How low can the lattice energy of rigid-ion LaYO₃ be, over all crystal structures?

Ions are modelled as classical hard spheres with central point charges: La³⁺ of radius 1.15 Å, Y³⁺ of radius 0.9 Å and O²⁻ of radius 1.4 Å. Two ions that don't overlap have the energy Z_i Z_j/r, with r in Å, so the unit is e²/(4πε₀ Å), about 14.4 eV. The radii only define a model, which needn't reproduce a real compound. Bound E₀, the infimum of the Ewald energy per formula unit over all periodic arrangements with the composition LaYO₃, at any density and with any cell.

Bounds are rounded outwards (lower ones down, upper ones up), and the separate crystals' energies up. Gaps come from the printed bounds, as does the final percentage saved, which is rounded up.

Onsager spreads each charge over its ion's surface. By Newton's theorem no pair energy changes, and the total with the self-energies Z²/(2R) is a nonnegative field energy. So E₀ ≥ −(9/1.15 + 9/0.9 + 12/1.4)/2 ≈ −(7.8261 + 10 + 8.5714)/2 ≥ −13.20. Shells of like sign may overlap, since that only lowers their repulsion. So the cations' shells can grow by δ if the anions' shrink by δ. The best δ solves 9/(1.15 + δ)² + 9/(0.9 + δ)² = 12/(1.4 − δ)², and δ = 0.32 gives E₀ ≥ −(9/1.47 + 9/1.22 + 12/1.08)/2 ≈ −(6.1224 + 7.377 + 11.1111)/2 ≥ −12.31.

The contact distances are La–La 2.3, La–Y 2.05, La–O 2.55, Y–Y 1.8, Y–O 2.3, O–O 2.8, and the radius ratios are 0.82 and 0.64. Each structure type (or its antitype) below has its free parameters tuned within a range and is shrunk until ions touch. Only the nearest shells are listed.
type | O around La | O around Y | touching, to 0.5% | volume (Å³) | E, at most
ilmenite (c/a = 2.76) | 6 at 2.55–2.56, 3 at 3.97 | 6 at 2.30–2.31, 3 at 4.18 | La–O, Y–O | 87.9 | −10.314
tilted perovskite (c/a = 2.3) | 3 at 2.55, 6 at 3.13 | 6 at 2.30, 6 at 4.47 | La–O, Y–O | 86.1 | −10.124
cubic perovskite | 12 at 3.25, 24 at 5.63 | 6 at 2.30, 24 at 5.14 | Y–O | 97.3 | −9.685
BaNiO₃ (c/a = 1) | 6 at 2.95, 6 at 3.37 | 6 at 2.30, 12 at 4.69 | Y–O | 88.7 | −9.486
The first is R-3 (hexagonal axes) with a = 6.042 and c/a = 2.763, Y at (0, 0, 0.345), La at (0, 0, 0.147), O at (0.28, −0.027, 0.257). Separate crystals, (1/2) La₂O₃ (corundum type, −9.814 each) + (1/2) Y₂O₃ (corundum type, −10.881 each), give −10.347, which is lower.
The ilmenite type lies 1.996 above the better smearing bound. No shells overlap in it, so all of that is field energy.

More generally, replace each pair energy by a smooth h_ij(r) that is no larger beyond contact. If the matrix of Fourier transforms ĥ_ij(k) is positive semidefinite, the sum of h over all pairs and self-pairs is a sum of squares over k, so E₀ ≥ −[h_LaLa(0) + h_YY(0) + 3h_OO(0)]/2. A semidefinite program takes h_ij as a Gaussian-smoothed pair energy plus a polynomial in r² times a Gaussian, and interval arithmetic verifies it. Its dual is the relaxed optimum, a set of neighbour shells (uncertified, and counted only above 0.02 neighbours) that no crystal need have. Gaps are relative to the best lattice energy found.
method | O touching La | O touching Y | h_LaLa(0), h_YY(0), h_OO(0) | lower bound | gap | seconds (per Gaussian width)
ionic radii | – | – | 7.826, 10.000, 2.857 | −13.20 | 28% | –
shifted radii | – | – | 6.122, 7.377, 3.704 | −12.31 | 19% | –
degree 3 | 8.81 | 11.6 | 5.766, 6.925, 3.250 | −11.221 | 8.4% | 0.3
degree 7 | 8.39 | 9.95 | 5.569, 6.690, 3.256 | −11.014 | 6.4% | 0.6
degree 15 | 8.39 | 9.76 | 5.540, 6.660, 3.262 | −10.993 | 6.2% | 1.2
degree 23 | 8.4 | 9.75 | 5.540, 6.660, 3.262 | −10.993 | 6.2% | 1.9
So −10.993 ≤ E₀ ≤ −10.347.

nearest shells | relaxed optimum | ilmenite type
La around La | 1.84 at 3.75, 6.3 at 5.12 | 3 at 3.55, 1 at 4.91
Y around La | 7.75 at 3.44, 2.69 at 4.83 | 1 at 3.31, 3 at 4.16
O around La | 8.4 at 2.55, 23.5 at 4.75 | 6 at 2.55–2.56, 3 at 3.97
Y around Y | 4.85 at 3.13, 7.34 at 4.54 | 3 at 3.51, 1 at 5.17
O around Y | 9.75 at 2.30, 27.6 at 4.46 | 6 at 2.30–2.31, 3 at 4.18
O around O | 9.53 at 2.85, 16.4 at 4.33 | 1 at 2.98, 2 at 3.08
Without the hard cores between like charges, the gap grows by less than a hundredth of itself.

So forming LaYO₃ from the separate crystals above can save at most 6.3% of their lattice energy.